An off-centre donor in a flat parabolic dot

The confinement has ω_x = 2 and ω_y = 2. In effective atomic units and without spin, H = ½p² + 2(x − 0.5)² + 2y² − 1/r. Enclose E, the lowest level with even parity under y → −y, in the 2D continuum.

Bounds, including intermediate ones, are rounded outwards (lower ones down, upper ones up). Gaps and percentages come from the printed numbers.

Expanded, H = H₀ − 1/r with H₀ = ½p² + 2r² − 2x + 0.5. Its normal modes have Ω = 2 along x; Ω = 2 along y. So its spectrum in the sector starts at E₀ = 2.

Dropping the harmonic terms leaves the Coulomb level n = 1/2, so E ≥ −2. Giving 0.43p² to the attraction puts its level n = 1/2 at −2/0.86. Then H₀ − 0.43p² starts at 2·√0.14 ≥ 0.748. Together, E ≥ −1.578. From above, the trial function e^(−λr) with n, abs(m) = 1/2, 0 has ⟨H⟩ = 0.5λ² − 2λ + 0.5 + 3/λ², and λ = 2.4 gives E ≤ −0.899.

To prove E ≥ ε, show that H − ε has no negative eigenvalue. For a share t of the kinetic energy, write H − ε = [t(p² + λ²)/2 − 1/r] + W. The bracket is diagonal in the Sturmians, which are Coulomb functions with the common exponent λ and ⟨1/r⟩ = 1. Its entries are tλn − 1, with n = radial nodes + |m| + ½, so only the first few are negative. If W ≥ 0, then W ≥ WP(PWP)⁻¹PW for any projector P (Aronszajn), and with P on a few Sturmians that leaves a finite matrix. For one function φ, with w = ⟨s, Wφ⟩ on each Sturmian s, the determinant changes sign, so that one negative eigenvalue is lifted, if ⟨φ, Wφ⟩ + Σw²/(tλn − 1) < 0. Sturmians left out of a table have w = 0.

Take t = 0.544, λ = 3 and ε = −1.103. Then H₀ − 0.272p² starts at 2·√0.456 ≥ 1.3505. That is at least ε + tλ²/2 = 1.345, so W ≥ 0. For the single Sturmian φ with n, abs(m) = 1/2, 0,
  Wφ = [0.684/r − 2.897 + 2r² − 2x]φ.
The table has each operator's element between s and φ at λ = 1. By scaling, w is their sum with the weights −2.897/3 ≈ −0.965667, 2/3³ ≈ 0.0740741 and −2/3² ≈ −0.222222, plus 0.684 for s = φ.
s (n, abs(m)) | overlap | r² | x | w | tλn − 1 | w²/(tλn − 1)
1/2, 0 | 1/2 | 3/4 | 0 | 0.25672 | −0.184 | −0.35818
3/2, 0 | −1/2 | −9/4 | 0 | 0.31617 | 1.448 | 0.069036
3/2, 1 | 0 | 0 | 3/4 | −0.16667 | 1.448 | 0.019184
5/2, 0 | 0 | 9/4 | 0 | 0.16667 | 3.08 | 0.0090191
5/2, 1 | 0 | 0 | −√3/4 | 0.096225 | 3.08 | 0.0030063
7/2, 0 | 0 | −3/4 | 0 | −0.055556 | 4.712 | 6.55e-4
The last column and ⟨φ, Wφ⟩ = 0.25672 add up to −5.6e-4 < 0. That lifts the bracket's only negative entry, so E ≥ −1.103.

Now P takes all Sturmians with n ≤ N. The upper bound is Rayleigh–Ritz's in the same shells, with its own λ, and both are checked in interval arithmetic.
N | functions | λ | t | lower | upper | gap/binding | seconds, given λ
1/2 | 1 | 2.8 | 0.6 | −1.096 | −0.89 | 0.067 | 0.01
3/2 | 3 | 4 | 0.338 | −1.080 | −1.027 | 0.017 | 0.01
5/2 | 6 | 3 | 0.539 | −1.0696 | −1.0609 | 0.0028 | 0.01
9/2 | 15 | 4 | 0.337 | −1.06792 | −1.06753 | 1.3e-4 | 0.02
13/2 | 28 | 4 | 0.337 | −1.0677677 | −1.0677550 | 4.1e-6 | 0.03
19/2 | 55 | 5 | 0.2261 | −1.06776061 | −1.06776024 | 1.2e-7 | 0.04
The binding energy obeys 3.06776024 ≤ E₀ − E ≤ 3.06776061, and relative gaps use its lower end. The earlier lower bounds fall short of the best upper one by 30% (free atom), 17% (shared kinetic energy) and 1.1% (one-function projection). For a host like CdTe (mass 0.1, permittivity 10) the energy unit is 27.2 meV, so this level lies about 83.4 meV below E₀.

Perturbation theory from −2 adds 1.25 at first order, and −159/256 (|m| = 0) and −21/64 (|m| = 1) at second order. Its total, −1.699, is below the best lower bound by 21% of the binding energy.

Keeping only the lowest angular momenta, at N = 9/2 and the same λ, with t searched afresh:
max abs(m) | its weight in ψ at N = 19/2 (uncertified) | lower | upper
0 | 0.9729 | −1.082 | −0.95
1 | 0.0266 | −1.06802 | −1.0645
2 | 4.8e-4 | −1.06792 | −1.06746
3 | 8.5e-6 | −1.06792 | −1.06753

The best Ritz function's moments (uncertified), with the first trial's in brackets, are ⟨1/r⟩ ≈ 4.48 (4.80), ⟨x²⟩ ≈ 0.138 (0.130), ⟨y²⟩ ≈ 0.116 (0.130) and ⟨x⟩ ≈ 0.114 (0).

Other levels, bounded the same way:
sector | level | lower | upper | level − E ≥ | ≤
odd in y | 1 | 2.8082 | 2.8083 | 3.8759 | 3.8761

Varying a factor on the confining frequencies:
factor | E₀ | binding at least | at most
0.3 | 0.6 | 2.4934 | 2.4936
0.7 | 1.4 | 2.8944 | 2.8945
1 | 2 | 3.0677 | 3.0678
1.4 | 2.8 | 3.1856 | 3.1857